Four estimates tested against bounds for the quantum Blume–Capel model on a triangle

The bonds ⟨ij⟩ are 1–2, 1–3, 2–3. For spins 1, H = Σ J SᵢᶻSⱼᶻ + Σ D (Sᵢᶻ)² − Σ h Sᵢˣ. On which side of the lowest eigenvalue E₀ do the usual estimates from three moments of a state φ fall?
  (a) J = −1; D = 2; h = 2; φ is built from a configuration of lowest energy
  (b) J = −1; D = 1; h = 2; φ is built from a configuration of lowest energy
  (c) J = −1; D = 4; h = 1; φ is spread over all configurations

Bounds are rounded outwards (lower ones down, upper ones up), while estimates and Ritz values are rounded to the nearest. Percentages come from the rounded numbers as printed.

(a) To avoid roots, write each coefficient as ψ times √2 for every site with Sᶻ = 0. No off-diagonal element is positive, so by Perron–Frobenius some ground state is nonnegative and has every symmetry. Up to the site permutations (1 2 3) and (1 2), and flipping all spins, the amplitudes (with their weights) are ψ₁ on ↑↑↑ (2), ψ₂ on ↑↑0 (12), ψ₃ on ↑↑↓ (6), ψ₄ on ↑00 (24), ψ₅ on ↑0↓ (12), ψ₆ on 000 (8). The weight w counts the configurations that share an amplitude, times 2 for each site with Sᶻ = 0. H is symmetric for the squared norm Σ wψ², and ⟨H⟩ = Σ wψ(Hψ)/Σ wψ². On the amplitudes, H acts as
  (Hψ)₁ = 3ψ₁ − 6ψ₂
  (Hψ)₂ = −ψ₁ + 3ψ₂ − ψ₃ − 4ψ₄
  (Hψ)₃ = −2ψ₂ + 7ψ₃ − 4ψ₅
  (Hψ)₄ = −2ψ₂ + 2ψ₄ − 2ψ₅ − 2ψ₆
  (Hψ)₅ = −2ψ₃ − 4ψ₄ + 5ψ₅
  (Hψ)₆ = −6ψ₄

φ = (0, 0, 0, 0, 0, 1) has Hφ = (0, 0, 0, −2, 0, 0) and H²φ = (0, 8, 0, −4, 8, 12). Its means of H, H² and H³ are 0/8, 96/8, 192/8, so its energy is η = 0, with variance σ² = 12 and third central moment κ = 24. In the span of φ and Hφ, the Ritz values are η + y ± √(y² + σ²) with y = κ/(2σ²), here 1 ± √(1 + 12) ≈ −2.606, 4.606, and φ's squared overlap with the lower state is p = [1 + y/√(y² + σ²)]/2 ≈ 0.639.

For any positive ψ, the lowest level is a weighted average of the entry-by-entry ratios Hψ/ψ, as the overlap of ψ with that nonnegative ground state shows. So the least ratio is a lower bound (Barta), while ⟨H⟩ is an upper bound. ψ = (24, 26, 12, 35, 19, 56) gives Hψ = (−84, −98, −44, −132, −69, −210), with ratios of about −3.5, −3.77, −3.67, −3.77, −3.63, −3.75. The least gives E₀ ≥ −132/35 ≥ −3.7715, and ⟨H⟩ = (−4032 − 30576 − 3168 − 110880 − 15732 − 94080)/(1152 + 8112 + 864 + 29400 + 4332 + 25088) ≤ −3.7487.

Hence −3.7715 ≤ E₀ ≤ −3.7487, a gap of 0.61% of the trial energy's depth below the best unsymmetrized configuration (at 0). Numerically (uncertified) E₀ ≈ −3.7490, so the lower bound has 99% of the slack.

Set against that enclosure, the estimates from φ (with the Ritz values and p unrounded) are
  Weinstein, η − σ: −3.464, above E₀
  Temple, η − σ²/(β − η) with the upper Ritz value for β: −2.606, above E₀
  Davidson, which multiplies the lower Ritz value's gain on η by 2 − p: −3.547, above E₀
  connected moments, η − σ⁴/κ: −6.000, below E₀
Temple's formula has returned the lower Ritz value, an upper bound: it needs a β that is at most the second level. Weinstein's interval η ± σ always holds some level, but here not the lowest.

(b) Now
  (Hψ)₁ = −6ψ₂
  (Hψ)₂ = −ψ₁ + ψ₂ − ψ₃ − 4ψ₄
  (Hψ)₃ = −2ψ₂ + 4ψ₃ − 4ψ₅
  (Hψ)₄ = −2ψ₂ + ψ₄ − 2ψ₅ − 2ψ₆
  (Hψ)₅ = −2ψ₃ − 4ψ₄ + 3ψ₅
  (Hψ)₆ = −6ψ₄

φ = (1, 0, 0, 0, 0, 0) has Hφ = (0, −1, 0, 0, 0, 0) and H²φ = (6, −1, 2, 2, 0, 0). Its means of H, H² and H³ are 0/2, 12/2, 12/2, so η = 0, with σ² = 6 and κ = 6. The Ritz values are 1/2 ± √(1/4 + 6) ≈ −2.000, 3.000, and p ≈ 0.600.

ψ = (50, 40, 21, 40, 26, 50) gives Hψ = (−240, −191, −100, −192, −124, −240), with ratios of about −4.8, −4.775, −4.76, −4.8, −4.77, −4.8. The least gives E₀ ≥ −24/5 = −4.8, and ⟨H⟩ = (−24000 − 91680 − 12600 − 184320 − 38688 − 96000)/(5000 + 19200 + 2646 + 38400 + 8112 + 20000) ≤ −4.7911.

Hence −4.8 ≤ E₀ ≤ −4.7911, a gap of 0.19% of the trial energy's depth below the best unsymmetrized configuration (at 0). Numerically E₀ ≈ −4.79114, so the lower bound has over 99% of the slack.

Set against that enclosure, the estimates from φ (with the Ritz values and p unrounded) are
  Weinstein: −2.449, above E₀
  Temple: −2.000, above E₀
  Davidson: −2.800, above E₀
  connected moments: −6.000, below E₀

(c) Now
  (Hψ)₁ = 9ψ₁ − 3ψ₂
  (Hψ)₂ = −(1/2)ψ₁ + 7ψ₂ − (1/2)ψ₃ − 2ψ₄
  (Hψ)₃ = −ψ₂ + 13ψ₃ − 2ψ₅
  (Hψ)₄ = −ψ₂ + 4ψ₄ − ψ₅ − ψ₆
  (Hψ)₅ = −ψ₃ − 2ψ₄ + 9ψ₅
  (Hψ)₆ = −3ψ₄

φ = (1, 1, 1, 1, 1, 1) has Hφ = (6, 4, 10, 1, 6, −3) and H²φ = (42, 18, 114, −3, 42, −3). Its means of H, H² and H³ are 192/64, 1392/64, 11232/64, so η = 3, with σ² = 51/4 and κ = 135/4. The Ritz values are 147/34 ± √(2025/1156 + 51/4) ≈ 0.515, 8.132, and p ≈ 0.674.

ψ = (2, 4, 1, 14, 3, 59) gives Hψ = (6, −3/2, 3, −10, −2, −42), with ratios of about 3, −0.375, 3, −0.71, −0.67, −0.71. The least gives E₀ ≥ −5/7 ≥ −0.7143, and ⟨H⟩ = (24 − 72 + 18 − 3360 − 72 − 19824)/(8 + 192 + 6 + 4704 + 108 + 27848) ≤ −0.7085.

Hence −0.7143 ≤ E₀ ≤ −0.7085, a gap of 0.82% of the trial energy's depth below the best unsymmetrized configuration (at 0). Numerically E₀ ≈ −0.70922, so the lower bound has 88% of the slack.

Set against that enclosure, the estimates from φ (with the Ritz values and p unrounded) are
  Weinstein: −0.571, above E₀
  Temple: 0.515, above E₀
  Davidson: −0.295, above E₀
  connected moments: −1.817, below E₀